Certified bond orders and spin densities of a 10-site piece of the triangular lattice in the Hubbard model

The sites, with one orbital each, lie on a triangular grid:

 1   2   3   4
   5       6
 7   8   9  10

The 14 nearest-neighbour bonds are 1–2–3–4, 7–8–9–10, 1–5, 2–5, 3–6, 4–6, 5–7, 5–8, 6–9 and 6–10. The Hamiltonian is H = −t Σ hᵢⱼ + U Σ nᵢ↑nᵢ↓, where hᵢⱼ = Σσ (c†ᵢσ cⱼσ + h.c.) hops along a bond. Here t = −1 and U = 4, so energies are in units of |t|.

Consider the lowest state of this finite lattice model with nine electrons and total spin S = Sᶻ = 1/2, or the equal mixture if there are several. We bound its expectation values of 12 local operators X, such as h₂₅, Sᶻ₁, n₁↑n₁↓ and S₂·S₃. A bond's order is ⟨hᵢⱼ⟩/2.

Bounds are rounded outwards (lower ones down, upper ones up, after a tiny safety margin that can shift even round values). Ratios and percentages come from the printed numbers.

The one-electron levels are −2, −1.618, −1.473, −1.303, −0.618, −0.463, 0.618, 1.618, 2.303 and 2.935, so nine free electrons leave an open shell, with one in the orbital at −0.618. Site by site, the frontier orbital is (0.43, −0.26, −0.26, 0.43, 0, 0, −0.43, 0.26, 0.26, −0.43) at −0.618. A Lanczos vector of spin 1/2 over 52,920 determinants shows that the lowest doublet has ⟨H⟩ ≤ −7.7490, against −6.3625 for the best determinant found, a correlation energy of 1.3865. So that doublet's ⟨X⟩ lies between the least and greatest values over all moments that obey its ceiling on ⟨H⟩, make ⟨A†B⟩ a positive semidefinite matrix, and have ⟨A†Z⟩ = 0 for Z = Σnᵢ − 9 and the total Sᶻ − 1/2 and S⁺. They are also invariant under the four permutations of the sites that preserve H. A and B run over 1, cᵢσ, nᵢ, nᵢ↑nᵢ↓, cᵢ↑cᵢ↓ and the spins Sᵢ and the families below, together with adjoints, spin-rotated images and i ↔ j.

level | added | moments | ⟨H⟩ ≥ | room under the ceiling | room/correlation energy | seconds for all X
1 | nᵢ↓cᵢ↑ on the 10 sites | 259 | −9.3286 | 1.5796 | 114% | 3.0
2 | Sᶻᵢcⱼ↑ + S⁻ᵢcⱼ↓ on the 14 bonds | 681 | −8.3433 | 0.5943 | 43% | 17
3 | Sᶻᵢcₖ↑ + S⁻ᵢcₖ↓ on the 16 pairs i, k two bonds apart | 1589 | −8.2246 | 0.4756 | 34% | 100
4 | stationarity conditions, ⟨[H, A†B]⟩ = 0, true of any eigenstate, for A and B of the form cᵢ↑ or nᵢ↓cᵢ↑ | 1650 | −8.2225 | 0.4735 | 34% | 130

Each end of each interval on ⟨X⟩ has its own verified certificate.

X | free electrons | level 1 | level 2 | level 3 | level 4 | symmetry-averaged trial state
h₁₂ | −0.830 | [−1.53, −0.06] | [−1.18, −0.26] | [−1.127, −0.318] | [−1.094, −0.366] | −0.662
h₁₅ | −1.216 | [−1.36, 0.00] | [−1.28, −0.34] | [−1.240, −0.404] | [−1.216, −0.420] | −1.000
h₂₃ | −1.335 | [−1.75, 0.25] | [−1.62, −0.45] | [−1.575, −0.517] | [−1.503, −0.563] | −1.200
h₂₅ | −0.638 | [−1.28, 0.09] | [−1.13, −0.10] | [−1.057, −0.149] | [−1.021, −0.203] | −0.540
h₂₅ − h₂₃ | 0.697 | [−1.19, 1.53] | [−0.50, 1.29] | [−0.380, 1.224] | [−0.309, 1.101] | 0.660
Sᶻ₁ | 0.090 | [−0.24, 0.30] | [−0.17, 0.28] | [−0.147, 0.277] | [−0.135, 0.273] | 0.142
Sᶻ₂ | 0.035 | [−0.24, 0.29] | [−0.18, 0.24] | [−0.153, 0.220] | [−0.145, 0.210] | 0.009
Sᶻ₅ | 0.000 | [−0.25, 0.35] | [−0.23, 0.33] | [−0.225, 0.322] | [−0.221, 0.311] | −0.052
n₁↑n₁↓ | 0.161 | [−0.01, 0.22] | [0.001, 0.154] | [0.003, 0.143] | [0.009, 0.119] | 0.066
n₅↑n₅↓ | 0.341 | [−0.01, 0.45] | [0.00, 0.32] | [0.012, 0.295] | [0.021, 0.239] | 0.140
S₂·S₃ | −0.165 | [−0.72, 0.72] | [−0.59, 0.06] | [−0.554, 0.013] | [−0.543, 0.004] | −0.338
S₂·S₅ | −0.038 | [−0.69, 0.69] | [−0.37, 0.14] | [−0.289, 0.117] | [−0.286, 0.114] | −0.035

Level 2 proves that the interaction lowers ⟨n₁↑n₁↓⟩. No level proves that ⟨h₂₅⟩ > ⟨h₂₃⟩, that the interaction lowers ⟨S₂·S₃⟩ or that the spin density on site 5 is negative, as in the trial state. Subtracting level 4's intervals of h₂₅ and h₂₃ would give [−0.458, 1.300], 1.25 times as wide as bounding the difference itself. Stationarity narrows the intervals by 1% for S₂·S₅ up to 23% for n₅↑n₅↓.

A worse trial state raises the ceiling. At level 3 the interval for h₂₃ then grows like this:

ceiling raised by | room | interval | width/√room
0 | 0.4756 | [−1.575, −0.517] | 1.5
0.5 | 0.9756 | [−1.720, −0.219] | 1.5
1 | 1.4756 | [−1.811, 0.037] | 1.5
7 | 7.4756 | [−2.001, 1.674] | 1.3

From the first row to the third, the width goes as the room to the power 0.49, near the ½ expected if the least energy at fixed ⟨X⟩ is quadratic in ⟨X⟩.